A parabolic quantum dot with Rashba coupling in a magnetic field

An electron in the continuum plane has H = ½π² + 2r² + (σ_xπ_y − σ_yπ_x) + σ_z, with π = p + 1.5(−y, x) for a field B = 3, Pauli matrices σ and ħ = m = e = 1. Enclose E, the second level with J = L_z + σ_z/2 = 1/2.

Bounds, including intermediate ones, are rounded outwards (lower ones down, upper ones up). Relative gaps and percentages come from the printed numbers.

The Fock–Darwin frequencies are Ω = √(4 + 2.25) = 2.5 and Ω ± B/2 = 4 and 1. With n₊ and n₋ circular quanta, L_z = n₊ − n₋ and the energy is 2.5 + 4n₊ + n₋ + σ_z. The coupling raises n₊ while turning ↑ to ↓, with the squared element (1·4)²(n₊ + 1)/2.5 = 6.4(n₊ + 1), and raises n₋ while turning ↓ to ↑, with 0.4(n₋ + 1). The sector is a chain with energies aᵢ and bonds bᵢ from i to i + 1:
i | n₊, n₋, spin | aᵢ | bᵢ²
0 | 0, 0, ↑ | 3.5 | 6.4
1 | 1, 0, ↓ | 5.5 | 0.4
2 | 1, 1, ↑ | 8.5 | 12.8
3 | 2, 1, ↓ | 10.5 | 0.8
4 | 2, 2, ↑ | 13.5 | 19.2
5 | 3, 2, ↓ | 15.5 | 1.2
6 | 3, 3, ↑ | 18.5 | 25.6
7 | 4, 3, ↓ | 20.5 | 1.6
8 | 4, 4, ↑ | 23.5 | 32
9 | 5, 4, ↓ | 25.5 | 2

Cutting the chain gives upper bounds. For lower bounds, Cauchy–Schwarz trades each bond b of the tail for shifts −w and −b²/w of its two sites. If the tail then stays above ε, there are at most as many levels below ε as negative pivots dᵢ = aᵢ − ε − bᵢ²/dᵢ₊₁.

Keep 4 sites, with w alternating between 0.14 and 2 from b₃ on. Site 4 becomes 13.5 − 2 − 0.8/0.14 ≥ 5.785, and site 5 becomes 15.5 − 0.14 − 19.2/2 ≥ 5.760. Every two sites these rise by 2.1 and 1.8. At ε = 5.644:
  d₃ = 4.856 − 0.14 ≈ 4.716
  d₂ = 2.856 − 12.8/4.716 ≈ 0.14184
  d₁ = −0.144 − 0.4/0.14184 ≈ −2.964
  d₀ = −2.144 + 6.4/2.964 ≈ 0.015
With one negative pivot, E ≥ 5.644. The plain cut at ε = 5.692 has
  d₃ = 4.808
  d₂ = 2.808 − 12.8/4.808 ≈ 0.14577
  d₁ = −0.192 − 0.4/0.14577 ≈ −2.936
  d₀ = −2.192 + 6.4/2.936 ≈ −0.012
With two negative pivots, E ≤ 5.692.

Keep 8 sites, with w alternating between 0.102 and 1.7 from b₇ on. Site 8 becomes 23.5 − 1.7 − 1.6/0.102 ≥ 6.11372549, and site 9 becomes 25.5 − 0.102 − 32/1.7 ≥ 6.57447058. Every two sites these rise by 1.1 and 1.2. At ε = 5.64598737:
  d₇ = 14.85401263 − 0.102 ≈ 14.75201
  d₆ = 12.85401263 − 25.6/14.75201 ≈ 11.118656
  d₅ = 9.85401263 − 1.2/11.118656 ≈ 9.74608592
  d₄ = 7.85401263 − 19.2/9.74608592 ≈ 5.883991007
  d₃ = 4.85401263 − 0.8/5.883991007 ≈ 4.7180504915
  d₂ = 2.85401263 − 12.8/4.7180504915 ≈ 0.1410276751
  d₁ = −0.14598737 − 0.4/0.1410276751 ≈ −2.982310097
  d₀ = −2.14598737 + 6.4/2.982310097 ≈ 0.000000067
With one negative pivot, E ≥ 5.64598737. The plain cut at ε = 5.64598756 has
  d₇ = 14.85401244
  d₆ = 12.85401244 − 25.6/14.85401244 ≈ 11.130572386
  d₅ = 9.85401244 − 1.2/11.130572386 ≈ 9.7462012728
  d₄ = 7.85401244 − 19.2/9.7462012728 ≈ 5.8840141337
  d₃ = 4.85401244 − 0.8/5.8840141337 ≈ 4.71805083593
  d₂ = 2.85401244 − 12.8/4.71805083593 ≈ 0.14102768313
  d₁ = −0.14598756 − 0.4/0.14102768313 ≈ −2.982310125
  d₀ = −2.14598756 + 6.4/2.982310125 ≈ −0.00000014
With two negative pivots, E ≤ 5.64598756.

In exact arithmetic, with gaps relative to the oscillator energy 2.5:
sites | first w | lower | upper | relative gap | seconds
2 | 0.75 | 5.1 | 7.3 | 0.88 | 0.04
3 | 2.8 | 5.5 | 7.1 | 0.64 | 0.03
4 | 0.14 | 5.644 | 5.692 | 0.019 | 0.04
5 | 2 | 5.645 | 5.658 | 0.0052 | 0.03
6 | 0.11 | 5.64598 | 5.64616 | 7.2e-5 | 0.04
8 | 0.102 | 5.64598737 | 5.64598756 | 7.6e-8 | 0.04

The eigenstate's weights on sites 0 to 7 are about 0.04041, 0.02908, 0.58485, 0.33630, 0.00777, 0.00157, 1.5e-5 and 1.8e-6 (uncertified). They give ⟨σ_z⟩ ≈ 0.266. Second-order perturbation theory from site 1 gives 5.5 + 6.4/2 − 0.4/3 ≈ 8.567, which is above the best upper bound by 117% of 2.5.

The lowest level at six values of J:
J | without the coupling | lower | upper
3/2 | 7.5 | 4.75961 | 4.75962
1/2 | 3.5 | 1.75546 | 1.75547
−1/2 | 1.5 | 1.29465 | 1.29466
−3/2 | 2.5 | 2.12678 | 2.12679
−5/2 | 3.5 | 2.98085 | 2.98086
−7/2 | 4.5 | 3.84980 | 3.84981
Of these, J = −1/2 is the lowest. Any other J has n₊ ≥ 2 or n₋ ≥ 4, so its quanta carry at least 4. Completing squares with a share 0.6 of that energy absorbs the coupling, and leaves at least 2.5 + 0.4·4 + min(1 − 1.6/0.6, −1 − 0.4/0.6) ≥ 2.433, so J = −1/2 is the ground state.